Two spin-½ fermions in a triple well, in one dimension

Two spin-½ fermions (ħ = m = 1) move in the continuum on the whole line, in the potential v(x) = −5/cosh²(x + 2.25) − 4.5/cosh²(x − 0.25) − 4.5/cosh²(x − 2.25). They have the Rydberg-dressed repulsion w(r) = 2/[1 + (r/2)⁶]. E is the lowest singlet, and E′ the lowest triplet.

Bounds, including those on v and orbital energies, are rounded outwards (lower ones down, upper ones up). Tabulated gaps come from the printed numbers.

Cutting the line at ±6 with Neumann conditions can only lower E, and v ≥ −0.012 outside. With one or two particles out there, their repulsion dropped and the rest bounded as below, the energy is at least −4.138 − 0.012 = −4.150 or −2 × 0.012 = −0.024. So a lower bound for |x| < 6 holds on the whole line, up to −4.150.

Inside the cuts, orbitals 1 to 4 have energies of at least −4.138, −3.860, −3.496, −2.243. Dropping w gives E ≥ −2 × 4.138 = −8.276.

A preliminary trial state gives E ≤ −7.77. Bazley's inequality w ≥ P[P(w + c)⁻¹P]⁻¹P − c holds for any projection P and shift c > 0. If P keeps the orbital products with energy under the cutoff −7.77 + c, all others stay at or above −7.77, and a finite matrix gives the bound. For the orbitals (1,1) alone, ⟨w⟩ ≈ 1.651 would become 1/0.9032 − 0.1 ≈ 1.007 at c = 0.1. The cutoff −7.67 keeps (1,1), (1,2) and (2,2), where 1/(w + 0.1) ≈ [[0.903, −0.823, −0.473], [−0.823, 3.539, 1.537], [−0.473, 1.537, 1.512]]. From unrounded entries and orbital energies, H becomes [[−6.939, 0.249, 0.196], [0.249, −7.548, −0.481], [0.196, −0.481, −6.608]], which gives −7.854. The best trial state's main configurations in the first eight orbitals have these uncertified weights.
orbitals | energy | in that matrix's lowest state | in the best trial state
(1,2) | −4.138 − 3.860 = −7.998 | 0.7506 | 0.6456
(2,2) | −2 × 3.860 = −7.720 | 0.1480 | 0.1140
(1,1) | −2 × 4.138 = −8.276 | 0.1014 | 0.1005
(2,3) | −3.860 − 3.496 = −7.356 | left out | 0.0694
(1,3) | −4.138 − 3.496 = −7.634 | left out | 0.0628
(1,4) | −4.138 − 2.243 = −6.381 | left out | 0.0029
(3,3) | −2 × 3.496 = −6.992 | left out | 0.0026
all others | – | under 0.0005 | 0.0022

Rayleigh–Ritz with walls at ±6 gives upper bounds, and gaps are relative to w's effect, 0.502.
c | cutoff | Neumann states | lower | upper | gap | time
0.1 | −7.67 | 3 | −7.86 | −7.57 | 58% | 20 ms
2 | −5.77 | 8 | −7.7754 | −7.7666 | 1.8% | 20 ms
5 | −2.77 | 30 | −7.77373 | −7.77342 | 0.062% | 30 ms
10 | 2.23 | 90 | −7.773646 | −7.773599 | 0.0094% | 30 ms
30 | 22.23 | 330 | −7.7736372 | −7.7736350 | 0.00044% | 0.098 s
So −7.7736372 ≤ E ≤ −7.7736350. Even without w, the enclosures of the orbital energies would leave a gap of 1.2×10⁻⁶. Removing one particle leaves one particle in [−4.13764, −4.13763], costing 3.6359950 to 3.6360072.

The same method encloses the other state.
state | bound without w (inside the cuts) | main orbitals and weight | lower | upper | minus E
lowest triplet | −7.998 | (1,2), 87% | −7.7723933 | −7.7723912 | [0.0012417, 0.0012460]

Other repulsions give:
w | E | E′ − E
0.2/[1 + (r/2)⁶] | [−8.11831, −8.11830] | [0.15687, 0.15689]
0.5/[1 + (r/2)⁶] | [−7.95851, −7.95850] | [0.04272, 0.04274]
1/[1 + (r/2)⁶] | [−7.86464, −7.86463] | [0.00879, 0.00882]
3/[1 + (r/2)⁶] | [−7.71492, −7.71491] | [0.00027, 0.00029]